H₄³⁺ as a rhombus, lowest π state: a two-sided bound from Temple's inequality, with the next level bounded by Sturmians

An electron moves around these fixed nuclei, with positions (x, y, z) in bohr:
  1: charge 1 at (1.22, 0, 0)
  2: charge 1 at (−1.22, 0, 0)
  3: charge 1 at (0, 0.7, 0)
  4: charge 1 at (0, −0.7, 0)
E is the lowest level that is odd in z. In atomic units, without the constant repulsion between the nuclei, H = −∇²/2 + V, where V is the sum over the nuclei of −(charge)/(distance from the nucleus). The lowest such state is χ = z times a positive function, as it has no nodes beyond those that its symmetry forces. Since ∇²χ = 0, ∇²(χf) = χΔf, where Δf = ∇²f + 2∇χ·∇f/χ.
A variational calculation with many Gaussians gives E ≈ −1.3954 (computed). It guides the search, but the proof does not rely on it. The task is to bound E from both sides, without a basis set. Proved bounds are rounded outwards at each step, and the window comes from the printed bounds.

Let E₁ be the next level among states that are odd in z and even in x and y, as the lowest one is. On these states (H − E)(H − E₁) ≥ 0, as no level lies between. For a trial state with mean ⟨H⟩ < E₁ and variance σ² = ⟨H²⟩ − ⟨H⟩², that gives
  ⟨H⟩ − σ²/(E₁ − ⟨H⟩) ≤ E ≤ ⟨H⟩ (Temple's inequality).
E₁ may be replaced by a proved lower bound that is still above ⟨H⟩, but not by a variational estimate, which is too high. So first bound E₁ from below.

Let T = (k² − ∇²)/2. By the Birman–Schwinger principle, H has as many levels below −k²/2 as −kT⁻¹V has eigenvalues above k. For one nucleus of charge Z, that operator's eigenvalues are Z/n, and its eigenfunctions are the Sturmians of shell n, which are hydrogen-like orbitals that all have the exponent k. Keep the shells n ≤ N on each nucleus, and raise its other eigenvalues to Z/(N + 1). In the inner product ⟨f|T|g⟩, that gives
  −kT⁻¹V ≤ C + F,
where the number C is the sum of Z/(N + 1) over the nuclei, and F is the sum of Z(1/n − 1/(N + 1)) times the projection on each shell that is kept. F has finite rank, so its eigenvalues are those of a small matrix of the Sturmians' overlaps. These are polynomials times exponentials, such as (1 + kR) exp(−kR) for two 1s Sturmians a distance R apart. If C plus F's second largest eigenvalue on these states is at most k, then E₁ ≥ −k²/2. Each step tries one more shell on each group of nuclei, up to N = 3, and keeps the best if it gains enough. Here are the smallest such k, rounded up, as shells are added, where N is listed for the groups of nuclei {1, 2} and {3, 4}:
  N | size of the matrix | C | k | F's two largest eigenvalues | −k²/2, rounded down
  2, 2 | 2 | 1.333 | 1.38 | 0.443, 0.038 | −0.96
  3, 2 | 4 | 1.167 | 1.28 | 0.610, 0.107 | −0.82 (kept)
  2, 3 | 4 | 1.167 | 1.3 | 0.617, 0.132 | −0.85
  3, 3 | 6 | 1.000 | 1.22 | 0.786, 0.211 | −0.75 (kept)
At k = 1.22, the condition was verified in interval arithmetic, which proves E₁ ≥ −0.75.

Terms that are alike share a coefficient, and are written as sums:
  Σ is over all the nuclei
  Σ_A is over nuclei 1 and 2
  Σ_K is over the pairs (1, 3), (1, 4), (2, 3) and (2, 4), 1.4 apart
  Σ_L is over the pair (3, 4), 1.4 apart
  Σ_T is over the triples (1, 3, 4) and (2, 3, 4)
Inside a sum, a, b and d are the electron's distances from the first, second and third nucleus. So |∇a| = 1 and Δa = 4/a, and c = ∇a·∇b is the cosine of the angle between the directions to the two nuclei. Also r² = x² + y² + z².

Now take ψ = χP, with P a combination of Slater-like functions, so that Hψ = χ(VP − ΔP/2). The variance is the mean square of Hψ/ψ − ⟨H⟩, the deviation of the local energy. The tables of regions show where that is large, but do not steer the search. Each round scans a fixed list of functions, with exponents and constants sized from the variational calculation, skipping any that are nearly combinations of those in use. Of the candidates that do not raise ⟨H⟩ too far, it keeps the one that gives the least σ². The others shown are sampled afterwards, favouring a low σ² or ⟨H⟩ but leaving out near-ties with the one kept. These rounds are only computed, and the last state is then treated rigorously.

Using the computed E, draw an exponent at random near 0.9√(−2E), and round it. Start with equal orbitals on all the nuclei, P = Σ(exp(−1.5a)).
Then ⟨H⟩ ≈ −1.37 and σ² ≈ 0.10. Temple's correction is about 0.10/0.62 ≈ 0.16.

Round 1. The variance comes from these regions:
  region | probability | share of σ² | mean deviation there
  within 0.5 of nucleus 1 or 2 | 1% | 32% | 1.8
  within 0.5 of nucleus 3 or 4 | 1% | 19% | 1.1
  in between | 94% | 49% | −0.03
  over 3 from every nucleus | 4% | under 0.5% | 0.03
Some of the candidates have these Laplacians:
  f = Σ_K(exp(−1.5a − 0.75b)), Δf = Σ_K((−6/a − 3/b + 2.8125 + 2.25c) exp(−1.5a − 0.75b)).
  f = exp(−1.5√(3 + r²)), Δf = (2.25r²/(3 + r²) + 1.5r²/((3 + r²)√(3 + r²)) − 7.5/√(3 + r²)) exp(−1.5√(3 + r²)).
  f = Σ_A(exp(−1.5a)), Δf = Σ_A((2.25 − 6/a) exp(−1.5a)).
With the coefficients that minimize σ² for each of the 90 candidates, the results include:
  function | its coefficient | ⟨H⟩ | σ²
  Σ_K(exp(−1.5a − 0.75b)) | −0.48 | −1.3714 | 0.0862
  Σ_T(exp(−0.5a − 0.5b − 0.5d)) | 20 | −1.3946 | 0.00243
  exp(−1.5√(3 + r²)) | 14 | −1.3810 | 0.0190
  Σ_A(exp(−1.5a)) | −0.34 | −1.3784 | 0.0878
Keep Σ_T(exp(−0.5a − 0.5b − 0.5d)). Rounded, P = Σ(exp(−1.5a)) + 20 Σ_T(exp(−0.5a − 0.5b − 0.5d)).
Then ⟨H⟩ ≈ −1.3946 and σ² ≈ 0.0024. Temple's correction is about 0.0024/0.64 ≈ 0.0038.

Round 2. The variance comes from these regions:
  region | probability | share of σ² | mean deviation there
  within 0.5 of nucleus 3 or 4 | 1% | 25% | 0.23
  over 3 from every nucleus | 4% | 7% | 0.06
  elsewhere | 95% | 68% | −0.005
Some of the candidates have these Laplacians:
  f = Σ_L(exp(−a − b)), Δf = Σ_L((−4/a − 4/b + 2 + 2c) exp(−a − b)).
  f = Σ_K(b² exp(−1.5a)), Δf = Σ_K((10 − 6b²/a + 2.25b² − 6bc) exp(−1.5a)).
  f = Σ_K((a − b)² exp(−0.75a − 0.75b)), Δf = Σ_K((8(a − b)/a − 3(a − b)²/a − 8(a − b)/b − 3(a − b)²/b + 4(1 − c) + 1.125(1 + c)(a − b)²) exp(−0.75a − 0.75b)).
  f = exp(−2√(3 + r²)), Δf = (4r²/(3 + r²) + 2r²/((3 + r²)√(3 + r²)) − 10/√(3 + r²)) exp(−2√(3 + r²)).
With the coefficients that minimize σ² for each of the 89 candidates, the results include:
  function | its coefficient | ⟨H⟩ | σ²
  Σ_L(exp(−a − b)) | −6.2 | −1.39452 | 0.00102
  Σ_K(b² exp(−1.5a)) | no gain (meaning under about 1%)
  Σ_K((a − b)² exp(−0.75a − 0.75b)) | −0.31 | −1.39467 | 0.00169
  exp(−2√(3 + r²)) | 43 | −1.39518 | 6.51×10⁻⁴
Keep exp(−2√(3 + r²)). Rounded, P = Σ(exp(−1.5a)) + 7 Σ_T(exp(−0.5a − 0.5b − 0.5d)) + 40 exp(−2√(3 + r²)).
Then ⟨H⟩ ≈ −1.3952 and σ² ≈ 6.7×10⁻⁴. Temple's correction is about 6.7×10⁻⁴/0.65 ≈ 0.0010.

Round 3. The variance comes from these regions:
  region | probability | share of σ² | mean deviation there
  within 0.5 of nucleus 1 or 2 | under 0.5% | 9% | 0.04
  within 0.5 of nucleus 3 or 4 | 1% | 16% | 0.09
  in between | 95% | 72% | −0.001
  over 3 from every nucleus | 4% | 3% | 0.011
Some of the candidates have these Laplacians:
  f = z² exp(−2√(10 + r²)), Δf = (6 + 4r²z²/(10 + r²) + 2r²z²/((10 + r²)√(10 + r²)) − 18z²/√(10 + r²)) exp(−2√(10 + r²)).
  f = Σ_K(exp(−0.75a − 0.75b)), Δf = Σ_K((−3/a − 3/b + 1.125 + 1.125c) exp(−0.75a − 0.75b)).
  f = r² exp(−1.5√(3 + r²)), Δf = (10 + 2.25r⁴/(3 + r²) + 1.5r⁴/((3 + r²)√(3 + r²)) − 13.5r²/√(3 + r²)) exp(−1.5√(3 + r²)).
  f = Σ_L(exp(−1.5a − 0.75b) + exp(−0.75a − 1.5b)), Δf = Σ_L((−6/a − 3/b + 2.8125 + 2.25c) exp(−1.5a − 0.75b) + (−3/a − 6/b + 2.8125 + 2.25c) exp(−0.75a − 1.5b)).
With the coefficients that minimize σ² for each of the 88 candidates, the results include:
  function | its coefficient | ⟨H⟩ | σ²
  z² exp(−2√(10 + r²)) | 3.0 | −1.39520 | 6.30×10⁻⁴
  Σ_K(b² exp(−1.5a)) | no gain
  Σ_K(exp(−0.75a − 0.75b)) | 2.8 | −1.39529 | 2.02×10⁻⁴
  r² exp(−1.5√(3 + r²)) | 0.087 | −1.39519 | 6.18×10⁻⁴
  Σ_L(exp(−1.5a − 0.75b) + exp(−0.75a − 1.5b)) | −0.91 | −1.39525 | 2.88×10⁻⁴
Keep Σ_K(exp(−0.75a − 0.75b)). Rounded, P = Σ(exp(−1.5a)) + 9 Σ_T(exp(−0.5a − 0.5b − 0.5d)) + 75 exp(−2√(3 + r²)) + 3 Σ_K(exp(−0.75a − 0.75b)).
Then ⟨H⟩ ≈ −1.39528 and σ² ≈ 2.1×10⁻⁴. Temple's correction is about 2.1×10⁻⁴/0.65 ≈ 3.2×10⁻⁴.
One more round finds a smaller σ², but it is below the search's preset floor on σ², so that state is not kept, and the search stops.

For the last state kept, integration with interval arithmetic on boxes, with separate bounds at the nuclei and far away, gives −1.395295 ≤ ⟨H⟩ ≤ −1.395274 and σ² ≤ 2.07×10⁻⁴. Temple's correction is at most 2.07×10⁻⁴/0.645 ≤ 3.21×10⁻⁴, which proves −1.395616 ≤ E ≤ −1.395274, a window of 3.4×10⁻⁴.